Temple and Schur bounds for Cr₅ as a bow tie

All 5 sites are Cr³⁺ (s = 3/2). H = Σ J Sᵢ·Sⱼ over 6 bonds (model values, cm⁻¹):
J = 18 on 1–3
J = 16 on 1–2, 1–4, 1–5, 2–3
J = 14 on 4–5
Bound E(S), the lowest energy of total spin S, and find the ground state's spin.

Bounds are rounded outwards (lower ones down, upper ones up), and the terms of Schur's sum are rounded up. Errors and differences come from the printed numbers.

With S(…) summing spins, H is H₀ = 16 S₂·S₃ + 14 S₄·S₅ + 16 S₁·S(2,3,4,5) plus V = 2 S₁·S₃. If S(2,3), S(4,5) and S(2,3,4,5) have spins a, b and c, H₀ has Kambe's levels ε = 8 a(a+1) + 7 b(b+1) − 8 c(c+1) + 8 S(S+1) − 142.5. Also 2 S₁·S₃ ≥ −2×(3/2)×(3/2 + 1) = −7.5.

By Weyl, a sector's nth level is at least its nth ε − 7.5; ρ is this bound for n = 2. Its first Kambe state has ⟨H⟩ = η ≥ E, where each bond of V adds J × projection factors × the dot product of the groups it joins. V's squared elements w to other states follow from 6j symbols, and only nonzero ones are listed. Temple gives E ≥ η − Σw/(ρ − η) if η < ρ. The Schur complement gives E ≥ L if L < ρ and Σ w/(ε − 7.5 − L) ≤ η − L.

S = 1/2, 20 multiplets: (a, b, c) = (1, 1, 2) at ε = −154.5, (0, 2, 2) at −142.5, (0, 1, 1) at −138.5, (1, 0, 1) at −136.5, …
  η = −154.5 + 2×(1/4)×(−9/2) = −156.75, and ρ = −150.
  To (0, 1, 1) at −138.5: w = 2²×25/32 = 3.125
  To (1, 1, 1) at −122.5: w = 2²×5/64 = 0.3125
  To (2, 1, 2) at −122.5: w = 2²×81/80 = 4.05
  To (2, 1, 1) at −90.5: w = 2²×1/80 = 0.05
  Temple: E ≥ −156.75 − 7.5375/6.75 ≥ −157.867.
  Schur: L = −157.191 works, as 3.125/11.191 + 0.3125/27.191 + 4.05/27.191 + 0.05/59.191 ≤ 0.2793 + 0.0115 + 0.149 + 0.0009 = 0.4407 ≤ 0.441.

S = 3/2, 34 multiplets: (a, b, c) = (1, 2, 3) at ε = −150.5, (2, 1, 3) at −146.5, (1, 1, 2) at −130.5, (0, 3, 3) at −124.5, …
  η = −150.5 + 2×(1/6)×(−6) = −152.5, and ρ = −154.
  To (0, 2, 2) at −118.5: w = 2²×21/16 = 5.25
  To (2, 2, 3) at −118.5: w = 2²×6/5 = 4.8
  To (1, 2, 2) at −102.5: w = 2²×7/40 = 0.7
  To (2, 2, 2) at −70.5: w = 2²×3/50 = 0.24
  Temple fails, as η ≥ ρ.
  Schur: L = −154.001 works, as 5.25/28.001 + 4.8/28.001 + 0.7/44.001 + 0.24/76.001 ≤ 0.1875 + 0.1715 + 0.016 + 0.0032 = 0.3782 ≤ 1.501. Only L < ρ stops L from rising, although V doesn't couple the first state to the second.

Diagonalization certifies −157.05148 ≤ E(1/2) ≤ −157.05147. Errors from that upper end, relative to η − E ≈ −156.75 + 157.05147 = 0.30147, with Schur and Ritz keeping the lowest Kambe states exactly:
  Weyl: ≥ −162 (1641%)
  Temple: ≥ −157.867 (271%)
  1 to 2 states: ≥ −157.191 (46%), ≤ −156.75 (100%)
  3 to 5 states: ≥ −157.071 (6.5%), ≤ −156.919 (44%)
  10 states: ≥ −157.05157 (0.033%), ≤ −157.0501 (0.45%)
  16 states: ≥ −157.05148 (<0.01%), ≤ −157.05147 (<0.01%)
Second-order perturbation theory, −156.75 − 3.125/16 − 0.3125/32 − 4.05/32 − 0.05/64 ≈ −157.082, is too low by 10% of η − E.

For other spins Weyl gives E(5/2) ≥ −150 from (2, 2, 4), E(7/2) ≥ −132 from (2, 3, 5), E(9/2) ≥ −108 from (3, 3, 6), and no less for the rest. So S = 1/2 is lowest, by between −154.001 + 157.05147 = 3.05047 and −152.5 + 157.05148 = 4.55148 cm⁻¹.